Two-sided bounds on the π ionization energies of divinyl ketone

Divinyl ketone, C₅H₆O, is the planar all-trans zigzag CH₂–CH–C(O)–CH–CH₂, numbered 1 to 5 in that order, with O6 on C3. Its chain bonds lie in the yz plane at ±30° to +y, with the even atoms towards +z, and all its angles are 120°. Its bonds, and their symmetric copies, are C1–C2 = 1.34, C2–C3 = 1.50, C3–O6 = 1.22 and C–H = 1.09 Å. Ĥ is the Coulomb Hamiltonian of 6 π electrons (38 more are frozen) in 6 orbitals: π₁² π₂² π₃² of Hartree–Fock (RHF) in cc-pVDZ, and the 3 virtual π combinations closest to the STO-3G space. Its rounded integrals define a finite-basis problem, not the continuum one. Energies are in eV, with totals counted from E(RHF) = −267.671 Eh. The Fock levels are π₁ −14.79 (45% on O6), π₂ −10.47 (26% each on C2 and C4), π₃ −10.31 (24% on O6), π₄ 4.38 (28% on C3), π₅ 7.52 (26% each on C1 and C5) and π₆ 10.94 (35% on C3). Percentages are uncertified weights of orbitals on atoms and, below, of vectors in excitations i → a of the RHF determinant (only the largest are listed).

ψ is the lowest of 95 ¹A₁ states (in C₂v). Bound the vertical ionization energies I₁ ≤ I₂ ≤ …, counted within each symmetry, to ²B₁ and ²A₂ states of C₅H₆O⁺ in the same orbitals, with trial spaces of up to n + 1 holes and n particles (1h, 2h1p, …) and sharp floors under higher levels. Bounds are rounded outwards. Widths are taken from the printed bounds; other table entries, intermediate steps and diagnostics use unrounded values.

As exceptions, the intervals for I + ε and comparisons between bounds come from the printed numbers. In the tables, the Ritz value θ₁ is an upper bound, and so is rounded up.

A converged Temple bound fixes ψ's energy at −2.0898. Counted from there, Ritz values θ_j are upper bounds on I_j. Let W be the Gram matrix of their residuals, with W₁₁ = σ₁². Let β_m be level m + 1, rounded down after an untimed diagonalization and proved by a Cholesky factorization, so that I_(m+1) ≥ β_m. If θ_m < β_m, the eigenvalues of the m×m matrix θ_j δ_jk − W_jk/√((β_m − θ_j)(β_m − θ_k)) are lower bounds on I₁ to I_m (Lehmann; Temple for m = 1).

²B₁ has 108 states, beginning with 89% π₃ hole, 68% π₁ hole, 35% π₃² → π₄ and 37% π₂ π₃ → π₅, and β₁ = 13.93, β₂ = 15.99 and β₃ = 18.15. The bare π₃ hole has θ = 10.306 + 2.090, and 21% of its variance is from 2h1p terms; its largest part is 12% π₁² π₃ → π₄². At 3h2p, θ₁ = 10.546, θ₂ = 14.170, W₁₁ = 3.013, W₂₂ = 6.244 and |W₁₂| = 1.234. Temple gives I₁ ≥ 10.546 − 3.013/(13.93 − 10.546) ≈ 9.65. For m = 2 the diagonal is 10.546 − 3.013/5.444 = 9.99 and 14.170 − 6.244/1.820 = 10.74, and the coupling 1.234/√(5.444×1.820) = 0.392, so I₁ ≥ 9.82 and I₂ ≥ 10.90.
space | size | ms | θ₁ | σ₁ | I₁ ≥ (m = 1) | I₁ ≥ (m = 2) | I₁ ≥ (m = 3) | I₂ without β₁
1h | 2 | 0.5 | 12.40 | 6.17 | −12.43 | – | – | ≤ 16.89
2h1p | 16 | 0.4 | 11.73 | 5.31 | −1.06 | −15.90 | 0.39 | [5.99, 15.17]
3h2p | 54 | 0.7 | 10.55 | 1.74 | 9.65 | 9.82 | 9.22 | [10.90, 14.18]
4h3p | 92 | 1 | 10.50 | 1.24 | 10.04 | 10.20 | 10.29 | [13.66, 13.98]
5h4p | 106 | 1 | 10.4644 | 0.105 | 10.4611 | 10.4623 | 10.4629 | [13.9300, 13.9390]
At 5h4p, m = 3 is 2.2 times as tight as Temple.

²A₂ has 102 states, beginning with 91% π₂ hole, 48% π₂ π₃ → π₄, 29% π₃² → π₅ and 25% π₂² → π₅, and β₁ = 16.60, β₂ = 16.84 and β₃ = 19.09. The bare π₂ hole has θ = 10.468 + 2.090, and 11% of its variance is from 2h1p terms; its largest part is 14% π₁² π₂ → π₄². At 2h1p, Temple gives I₁ ≥ 12.270 − 5.433²/(16.60 − 12.270) ≈ 5.45.
space | size | ms | θ₁ | σ₁ | I₁ ≥ (m = 1) | I₁ ≥ (m = 2) | I₁ ≥ (m = 3)
1h | 1 | 0.4 | 12.56 | 5.81 | 4.19 | – | –
2h1p | 14 | 0.4 | 12.28 | 5.43 | 5.45 | – | −3.36
3h2p | 51 | 0.6 | 10.96 | 1.52 | 10.54 | – | 7.63
4h3p | 88 | 0.9 | 10.94 | 1.32 | 10.62 | 10.60 | 10.71
5h4p | 101 | 1 | 10.8958 | 0.0109 | 10.8957 | 10.8957 | 10.8957
At 4h3p, m = 3 is 1.4 times as tight as Temple. At 3h2p, m = 3 is 7.9 times looser than Temple.

The best bounds, including those from β, compare with Koopmans' theorem (ε is the Fock level, as rounded) as follows, for the distinct tabulated levels enclosed to within 2 eV:
state | largest part | I | width/I | Koopmans' −ε | I + ε
1 ²B₁ | 89% π₃ hole | [10.4629, 10.4644] | 0.014% | 10.31 | [0.1529, 0.1544]
1 ²A₂ | 91% π₂ hole | [10.8957, 10.8958] | 0.00092% | 10.47 | [0.4257, 0.4258]
2 ²B₁ | 68% π₁ hole | [13.9300, 13.9390] | 0.065% | 14.79 | [−0.8600, −0.8510]